Casimir bounds for Ni₇Cu₆ as a 13-site fragment of the face-centred cubic lattice

Sites 1, 3, 7, 8, 9, 11, 13 are Ni²⁺ (s = 1); sites 2, 4, 5, 6, 10, 12 are Cu²⁺ (s = 1/2). H = Σ J Sᵢ·Sⱼ over 33 bonds (model values, cm⁻¹):
J = 40 on 1–2, 1–5, 2–3, 2–7, 2–8, 3–6, 4–7, 4–8, 5–7, 5–9, 5–11, 6–8, 6–9, 6–11, 7–10, 8–12, 10–11, 11–12
J = 20 on 2–4, 2–5, 2–6, 5–6, 5–10, 6–12
J = 10 on 1–7, 3–8, 7–8, 7–11, 7–13, 8–11, 8–13, 9–11, 11–13
Bound E₀, the lowest of its 139,968 energies, by splitting H into solvable pieces.

Bounds are rounded outwards (lower ones down, upper ones up). Gaps, the slack and its shares come from the printed numbers.

If H is a sum of pieces, E₀ is at least the sum of their lowest eigenvalues. S(A) sums the spins on the sites A, so S(A)² = Σ s(s+1) + 2Σ Sᵢ·Sⱼ. Two such spins of sizes a and b, coupled to c (written a ⊗ b → c), have S(A)·S(B) = [c(c+1) − a(a+1) − b(b+1)]/2. Images are under the 6 symmetries generated by (1 3)(5 6)(7 8)(10 12) and (2 5)(3 9)(4 10)(8 11).

Minimizing each bond, E₀ ≥ −18×40×(1/2)×(1 + 1) − 9×10×1×(1 + 1) − 6×20×(1/2)×(1/2 + 1) = −990. That would need S₇·S(1,2,4,5,8,10,11,13) = −4×2 − 4×1 = −12, below its minimum −7.

A star is a site with some of its neighbours. A linear program shares the couplings among stars:
  5 S₇·S(1,2,4,5,8,10,13) ≥ −5×1×(5 + 1) = −30 [6 images]
  10 S₂·S(1,3,4,5,8) ≥ −10×(1/2)×(4 + 1) = −25 [6 images]
  20 S₂·S(1,3,7,8) ≥ −20×(1/2)×(4 + 1) = −50; likewise S₅·S(1,7,9,11) and S₆·S(3,8,9,11)
  30 S₄·S(7,8) ≥ −30×(1/2)×(2 + 1) = −45; likewise S₁₀·S(7,11) and S₁₂·S(8,11)
Pairs in several pieces get their full J: 20 + 2×10 = 40 on 1–2; 2×5 = 10 on 1–7, 7–8, 7–13; 2×10 = 20 on 2–4, 2–5; 20 + 10 + 2×5 = 40 on 2–7; 30 + 2×5 = 40 on 4–7 (and pairs equivalent by symmetry). So E₀ ≥ −6×30 − 6×25 − 3×50 − 3×45 = −615. No weights do better: ⟨Sᵢ·Sⱼ⟩ = −0.75 on 1–2, 4–7; −7/6 on 1–7; −0.25 on 2–4, 2–5; −0.5 on 2–7; −1 on 7–8; −4/3 on 7–13 (and images) obeys all such inequalities at this energy. But it makes S(7,8,11,13)² = 8 + 2×(−3×1 − 3×4/3) = −6, below its minimum 0.

Adding triangles and tetrahedra:
  20 S₂·S(1,3,4,7,8) ≥ −20×(1/2)×(9/2 + 1) = −55; likewise S₅·S(1,7,9,10,11) and S₆·S(3,8,9,11,12)
  5 S₂·S(1,3,5,7,8) ≥ −5×(1/2)×(9/2 + 1) = −13.75 [6 images]
  5 S(1,2,5,7)² ≥ 0; likewise S(2,3,6,8)² and S(5,6,9,11)²
  5 S(7,8,11,13)² ≥ 0
  40 S₄·S(7,8) ≥ −40×(1/2)×(2 + 1) = −60; likewise S₁₀·S(7,11) and S₁₂·S(8,11)
Pairs in several pieces get their full J: 20 + 10 + 2×5 = 40 on 1–2, 2–7; 10 + 2×5 = 20 on 2–5 (and pairs equivalent by symmetry). Subtract the squares' s(s+1) terms, 30×0.75 + 50×2 = 122.5. So E₀ ≥ −3×55 − 6×13.75 − 3×60 − 122.5 = −550. Bicliques such as S(2,7)·S(1,4,5,8) gain nothing.

S(A)², S(B)² and S(A)·S(B) commute, so mixed pieces are solvable too, bonded or not:
  9.4 S₂·S(1,3,5,6,7,8) + 0.6 S(1,3,5,6,7,8)² is least at 1/2 ⊗ 3 → 5/2: 9.4×(−2) + 0.6×12 = −11.6 [3 images]
  −1.2 S(1,7)·S(3,6,8,9) + 0.45 S(1,7)² + 0.35 S(3,6,8,9)² is least at 2 ⊗ 5/2 → 9/2: −1.2×5 + 0.45×6 + 0.35×8.75 = −0.2375 [6 images]
  20 S₂·S(1,3,4,7,8) + 1.1 S(1,3,4,7,8)² is least at 1/2 ⊗ 9/2 → 4: 20×(−2.75) + 1.1×24.75 = −27.775 [3 images]
  8 S₂·S(1,3,7,8) ≥ −8×(1/2)×(4 + 1) = −20; likewise S₅·S(1,7,9,11) and S₆·S(3,8,9,11)
  10 S₁₃·S(7,8,11) + 1.65 S(7,8,11)² is least at 1 ⊗ 3 → 2: 10×(−4) + 1.65×12 = −20.2
  37.8 S₄·S(7,8) + 2.85 S(7,8)² is least at 1/2 ⊗ 2 → 3/2: 37.8×(−1.5) + 2.85×6 = −39.6 [3 images]
  −2.2 S₁·S₄ ≥ −2.2×1×(1/2) = −1.1; likewise S₁·S₁₀, S₃·S₄, S₃·S₁₂, S₉·S₁₀ and S₉·S₁₂
  −0.5 S₁·S₈ ≥ −0.5×1×1 = −0.5; likewise S₁·S₁₁, S₃·S₇, S₃·S₁₁, S₇·S₉ and S₈·S₉
  0.7 S₂·S₇ ≥ −0.7×(1/2)×(1 + 1) = −0.7; likewise S₂·S₈, S₅·S₇, S₅·S₁₁, S₆·S₈ and S₆·S₁₁
Pairs in several pieces get their full J: 20 + 9.4 + 8 + 1.2 + 2×0.7 = 40 on 1–2, 2–7; 2.2 + 1.2 + 2×0.7 − 4×1.2 = 0 on 1–3; 2.2 − 2.2 = 0 on 1–4; 2×1.2 − 2×1.2 = 0 on 1–6, 2–11; 2×2.2 + 2×1.2 + 2×0.9 + 2×0.7 = 10 on 1–7; 2.2 + 1.2 + 0.7 − 0.5 − 3×1.2 = 0 on 1–8; 2×9.4 + 1.2 = 20 on 2–5; 37.8 + 2.2 = 40 on 4–7; 5.7 + 3.3 + 2.2 + 1.2 − 2×1.2 = 10 on 7–8 (and pairs equivalent by symmetry). Subtract the squares' s(s+1) terms, 9×0.75 + 54.15×2 = 115.05. So E₀ ≥ −3×11.6 − 6×0.2375 − 3×27.775 − 3×20 − 20.2 − 3×39.6 − 6×1.1 − 6×0.5 − 6×0.7 − 115.05 = −447.4.

Any state's mean energy bounds E₀ from above. A collinear state with 2, 4, 5, 6, 10, 12, 13 down frustrates 1–7, 2–4, 2–5, 2–6, 3–8, 5–6, 5–10, 6–12, 7–8, 7–11, 8–11, 9–11 and gives −18×20 − 3×10 + 6×5 + 6×10 = −300. In a coupled state Sᵢ acts as gᵢS(A) (projection theorem), with g = 1 at first. Joining A to B adds the energy K times the product S(A)·S(B), where K = Σ J gᵢgⱼ over the bonds between them:
  Align S(1,9) to 2: g = 1/2.
  Align S(2,6) to 1: g = 1/2, inner bonds 20×0.25 = 5.
  Align S(4,12,13) to 2: g = 1/4 for s = 1/2 and 1/2 for s = 1.
  Align S(7,11) to 2: g = 1/2, inner bonds 10×1 = 10.
  S(7,11) with S₁₀, 2 ⊗ 1/2 → 3/2: product (3.75 − 6 − 0.75)/2 = −1.5, K = 2×40×(1/2) = 40, energy −60; g scales by (6 − 1.5)/3.75 = 6/5 and −1/5.
  S(1,9) with S(7,10,11), 2 ⊗ 3/2 → 7/2: product (15.75 − 6 − 3.75)/2 = 3, K = 2×10×(1/2)×(3/5) = 6, energy 18; g scales by (6 + 3)/15.75 = 4/7 and 3/7.
  S(1,7,9,10,11) with S₅, 7/2 ⊗ 1/2 → 3: product (12 − 15.75 − 0.75)/2 = −2.25, K = 2×40×(2/7) + 2×40×(9/35) + 20×(−3/35) = 292/7, energy −657/7; g scales by (15.75 − 2.25)/12 = 9/8 and −1/8.
  S(1,5,7,9,10,11) with S₈, 3 ⊗ 1 → 4: product (20 − 12 − 2)/2 = 3, K = 2×10×(81/280) = 81/14, energy 243/14; g scales by (12 + 3)/20 = 3/4 and 1/4.
  S(1,5,7…11) with S(4,12,13), 4 ⊗ 2 → 2: product (6 − 20 − 6)/2 = −10, K = 2×40×(243/1120)×(1/4) + 2×10×(243/1120)×(1/2) + 2×40×(1/4)×(1/4) + 10×(1/4)×(1/2) = 1429/112, energy −7145/56; g scales by (20 − 10)/6 = 5/3 and −2/3.
  S(1,4,5,7…13) with S₃, 2 ⊗ 1 → 3: product (12 − 6 − 2)/2 = 2, K = 10×(5/12) = 25/6, energy 25/3; g scales by (6 + 2)/12 = 2/3 and 1/3.
  S(1,3,4,5,7…13) with S(2,6), 3 ⊗ 1 → 2: product (6 − 12 − 2)/2 = −4, K = 2×40×(15/56)×(1/2) + 2×40×(1/3)×(1/2) + 2×20×(−1/9)×(1/2) + 2×20×(−5/48)×(1/2) + 2×40×(27/112)×(1/2) + 2×40×(5/18)×(1/2) = 10205/252, energy −10205/63.
So E₀ ≤ 5 + 10 − 60 + 18 − 657/7 + 243/14 − 7145/56 + 25/3 − 10205/63 < −384.74, with S = 2.

method | certified E₀ | relative gap to −415.33
33 bonds | ≥ −990.00 | 138%
+ 1129 stars | ≥ −615.00 | 48%
+ 36 triangles and tetrahedra | ≥ −550.00 | 32%
+ 129 bicliques | ≥ −550.00 | 32%
37 pieces as above | ≥ −447.40 | 7.7%
best mixed pieces found on pairs, ≤ 6 connected sites, stars or bicliques (0.3 s) | ≥ −432.18 | 4.1%
SDP, ⟨O†O⟩ ≥ 0 for O linear in the spins (20 moments, <0.1 s) | ≥ −731.82 | 76%
SDP, O quadratic (512 moments, 0.5 s) | ≥ −419.41 | 0.98%
collinear | ≤ −300.00 | 28%
coupled | ≤ −384.74 | 7.4%
matrix-product state (80 multiplets kept, S = 2, 1 s) | ≤ −415.33 | 0

Uncertified ⟨Sᵢ·Sⱼ⟩, averaged over images, in the matrix-product state (coupled state in brackets): −0.636 (−0.615) on 1–2, 0.800 (0.878) on 1–7, 0.204 (0.212) on 2–4, 0.200 (0.222) on 2–5, −0.538 (−0.539) on 2–7, −0.717 (−0.639) on 4–7, 0.859 (0.912) on 7–8, −1.176 (−1.140) on 7–13. The last split's slack, −415.33 + 447.4 = 32.07, divides among its pieces by how far their means in that state (from unrounded correlations) exceed their minima:
piece | mean | minimum | share with images
−2.2 S₁·S₄ | 0.74 | −1.1 | 34%
37.8 S₄·S(7,8) + 2.85 S(7,8)² | −37.94 | −39.6 | 16%
8 S₂·S(1,3,7,8) | −18.8 | −20 | 11%
10 S₁₃·S(7,8,11) + 1.65 S(7,8,11)² | −16.9 | −20.2 | 10%
−1.2 S(1,7)·S(3,6,8,9) + 0.45 S(1,7)² + 0.35 S(3,6,8,9)² | 0.20 | −0.2375 | 8%
20 S₂·S(1,3,4,7,8) + 1.1 S(1,3,4,7,8)² | −27.09 | −27.775 | 6%
0.7 S₂·S₇ | −0.38 | −0.7 | 6%
9.4 S₂·S(1,3,5,6,7,8) + 0.6 S(1,3,5,6,7,8)² | −11.02 | −11.6 | 5%
−0.5 S₁·S₈ | −0.38 | −0.5 | 2%
Rounding makes the shares total 98%.